Casimir bounds for a Heisenberg magnet in a field on the infinite dice lattice

Site i has spin sᵢ and spin vector Sᵢ (ħ = 1), for which its name also stands. Letters name the sites of a cell, subscripts give the cell's coordinates, and H is the sum of h over all translations. Enclose the ground-state energy per cell, e₀, for
  (a) h = a₀₀·b₀₀ + a₁₀·b₀₀ + a₀₁·b₀₀ + a₁₀·c₀₀ + a₀₁·c₀₀ + a₁₁·c₀₀ − 5(a₀₀ᶻ + b₀₀ᶻ + c₀₀ᶻ), with all spins 3/2
  (b) h = a₀₀·b₀₀ + a₁₀·b₀₀ + a₀₁·b₀₀ + 2a₁₀·c₀₀ + 2a₀₁·c₀₀ + 2a₁₁·c₀₀ − 7(a₀₀ᶻ + b₀₀ᶻ + c₀₀ᶻ), with all spins 3/2

(a) Giving each term its own lowest eigenvalue, e₀ ≥ −45. Larger blocks can do better, and the addition of angular momenta solves some of them. Translates of a term count as the same term.

If the spins of two groups of sites add up to p ≥ q, the scalar product of their spin vectors is at least −q(p + 1). Two groups of sites whose spins add up to p and q have, at total spin S, a scalar product of at least [S(S+1) − p(p+1) − q(q+1)]/2. When a block's field μ equals one of its allowed values of S, S(S+1)/2 − μS is least there. Allowing single bonds to take shares of the field, write h as the sum of the left sides in
  3(−b₀₀ᶻ) ≥ −9/2
  2(−c₀₀ᶻ) ≥ −3
  a₁₁·c₀₀ − (c₀₀ + a₁₁)ᶻ ≥ (2 − 2·(15/4))/2 − 1 = −15/4
  a₀₁·b₀₀ − (b₀₀ + a₀₁)ᶻ ≥ −15/4
  a₀₁·c₀₀ − (c₀₀ + a₀₁)ᶻ ≥ −15/4
  a₁₀·b₀₀ − (b₀₀ + a₁₀)ᶻ ≥ −15/4
  a₁₀·c₀₀ − (c₀₀ + a₁₀)ᶻ ≥ −15/4
  a₀₀·b₀₀ ≥ −(3/2)·(5/2) = −15/4
The shared terms add up: −3 − 1 − 1 = −5 for b₀₀ᶻ; −2 − 1 − 1 − 1 = −5 for c₀₀ᶻ; −1 − 1 − 1 − 1 − 1 = −5 for a₀₀ᶻ. So e₀ ≥ −30.

Allowing stars (a site with some of its neighbours), write h as the sum of the left sides in
  (1/3)[a₁₁·(c₀₀ + c₁₀) − (5/2)(c₀₀ + c₁₀ + a₁₁)ᶻ] ≥ (1/3)[(35/4 − 15/4 − 12)/2 − 25/4] = −13/4
  (1/3)[a₁₁·(c₀₀ + c₀₁) − (5/2)(c₀₀ + c₀₁ + a₁₁)ᶻ] ≥ −13/4
  (1/3)[a₁₁·(b₁₀ + b₀₁) − (5/2)(b₁₀ + b₀₁ + a₁₁)ᶻ] ≥ −13/4
  (1/3)[a₀₁·(b₀₀ + b₀₁) − (5/2)(b₀₀ + a₀₁ + b₀₁)ᶻ] ≥ −13/4
  (1/3)[a₁₁·(c₁₀ + c₀₁) − (5/2)(c₁₀ + c₀₁ + a₁₁)ᶻ] ≥ −13/4
  (1/3)[a₁₀·(b₀₀ + b₁₀) − (5/2)(b₀₀ + a₁₀ + b₁₀)ᶻ] ≥ −13/4
  (1/3)a₁₁·(c₀₀ + b₁₀ + c₁₀ + b₀₁ + c₀₁ + b₁₁) ≥ −(1/3)·(3/2)·10 = −5
Here 1/3 + 1/3 + 1/3 = 1 for a₁₁·c₀₀, a₀₁·c₀₀, a₁₀·c₀₀, a₀₁·b₀₀, a₁₀·b₀₀, a₀₀·b₀₀; −(1/3)·(5/2) − (1/3)·(5/2) − (1/3)·(5/2) − (1/3)·(5/2) − (1/3)·(5/2) − (1/3)·(5/2) = −5 for a₀₀ᶻ; −(1/3)·5 − (1/3)·5 − (1/3)·5 = −5 for c₀₀ᶻ, b₀₀ᶻ. So e₀ ≥ −49/2 = −24.5. Allowing bipartite blocks (two groups with every bond between them) gains nothing.

For an upper bound, take the state, repeated in every cell, with
  a₀₀ᶻ = −3/2, b₀₀ᶻ = c₀₀ᶻ = 3/2
A bond between separate factors of the state gives ⟨Sᵢᶻ⟩⟨Sⱼᶻ⟩. This gives ⟨h⟩ = (−3/2)·(3/2) + (3/2)·(−3/2) + (3/2)·(−3/2) + (3/2)·(−3/2) + (3/2)·(−3/2) + (3/2)·(−3/2) − 5·(3/2) = −21.

Hence −24.5 ≤ e₀ ≤ −21, a gap of 17% of the trial energy's depth below the spectrum's mean (at 0).

(b) Term by term, e₀ ≥ −261/4.

Allowing single bonds to take shares of the field, write h as the sum of the left sides in
  5(−b₀₀ᶻ) ≥ −15/2
  2(−c₀₀ᶻ) ≥ −3
  2[a₁₁·c₀₀ − (c₀₀ + a₁₁)ᶻ] ≥ 2[(2 − 2·(15/4))/2 − 1] = −15/2
  a₀₁·b₀₀ − (b₀₀ + a₀₁)ᶻ ≥ −15/4
  a₀₁·c₀₀ ≥ −15/4
  a₀₁·c₀₀ − (c₀₀ + a₀₁)ᶻ ≥ −15/4
  a₁₀·b₀₀ − (b₀₀ + a₁₀)ᶻ ≥ −15/4
  2[a₁₀·c₀₀ − (c₀₀ + a₁₀)ᶻ] ≥ −15/2
  a₀₀·b₀₀ ≥ −15/4
Here −5 − 1 − 1 = −7 for b₀₀ᶻ; −2 − 2 − 1 − 2 = −7 for c₀₀ᶻ; −2 − 1 − 1 − 1 − 2 = −7 for a₀₀ᶻ; 1 + 1 = 2 for a₀₁·c₀₀. So e₀ ≥ −177/4 = −44.25.

Allowing stars, write h as the sum of the left sides in
  (7/15)[a₁₁·(c₀₀ + c₁₀) − (5/2)(c₀₀ + c₁₀ + a₁₁)ᶻ] ≥ (7/15)[(35/4 − 15/4 − 12)/2 − 25/4] = −91/20
  (7/15)[a₁₁·(c₀₀ + c₀₁) − (5/2)(c₀₀ + c₀₁ + a₁₁)ᶻ] ≥ −91/20
  (7/15)[a₁₁·(b₁₀ + b₀₁) − (5/2)(b₁₀ + b₀₁ + a₁₁)ᶻ] ≥ −91/20
  (7/15)[a₀₁·(b₀₀ + b₀₁) − (5/2)(b₀₀ + a₀₁ + b₀₁)ᶻ] ≥ −91/20
  (7/15)[a₁₁·(c₁₀ + c₀₁) − (5/2)(c₁₀ + c₀₁ + a₁₁)ᶻ] ≥ −91/20
  (7/15)[a₁₀·(b₀₀ + b₁₀) − (5/2)(b₀₀ + a₁₀ + b₁₀)ᶻ] ≥ −91/20
  a₁₁·(c₀₀ + c₁₀ + c₀₁) ≥ −(3/2)·(11/2) = −33/4
  (1/15)a₁₁·(c₀₀ + b₁₀ + c₁₀ + b₀₁ + c₀₁ + b₁₁) ≥ −(1/15)·(3/2)·10 = −1
Here 7/15 + 7/15 + 1 + 1/15 = 2 for a₁₁·c₀₀, a₀₁·c₀₀, a₁₀·c₀₀; −(7/15)·(5/2) − (7/15)·(5/2) − (7/15)·(5/2) − (7/15)·(5/2) − (7/15)·(5/2) − (7/15)·(5/2) = −7 for a₀₀ᶻ; −(7/15)·5 − (7/15)·5 − (7/15)·5 = −7 for c₀₀ᶻ, b₀₀ᶻ; 7/15 + 7/15 + 1/15 = 1 for a₀₁·b₀₀, a₁₀·b₀₀, a₀₀·b₀₀. So e₀ ≥ −36.55. Allowing bipartite blocks gains nothing.

For an upper bound, take the state, repeated in every cell, with
  a₀₀ᶻ = −3/2, b₀₀ᶻ = c₀₀ᶻ = 3/2
This gives ⟨h⟩ = (−3/2)·(3/2) + (3/2)·(−3/2) + (3/2)·(−3/2) + 2·(3/2)·(−3/2) + 2·(3/2)·(−3/2) + 2·(3/2)·(−3/2) − 7·(3/2) = −123/4 = −30.75.

Hence −36.55 ≤ e₀ ≤ −30.75, a gap of 19% of the trial energy's depth below the spectrum's mean (at 0).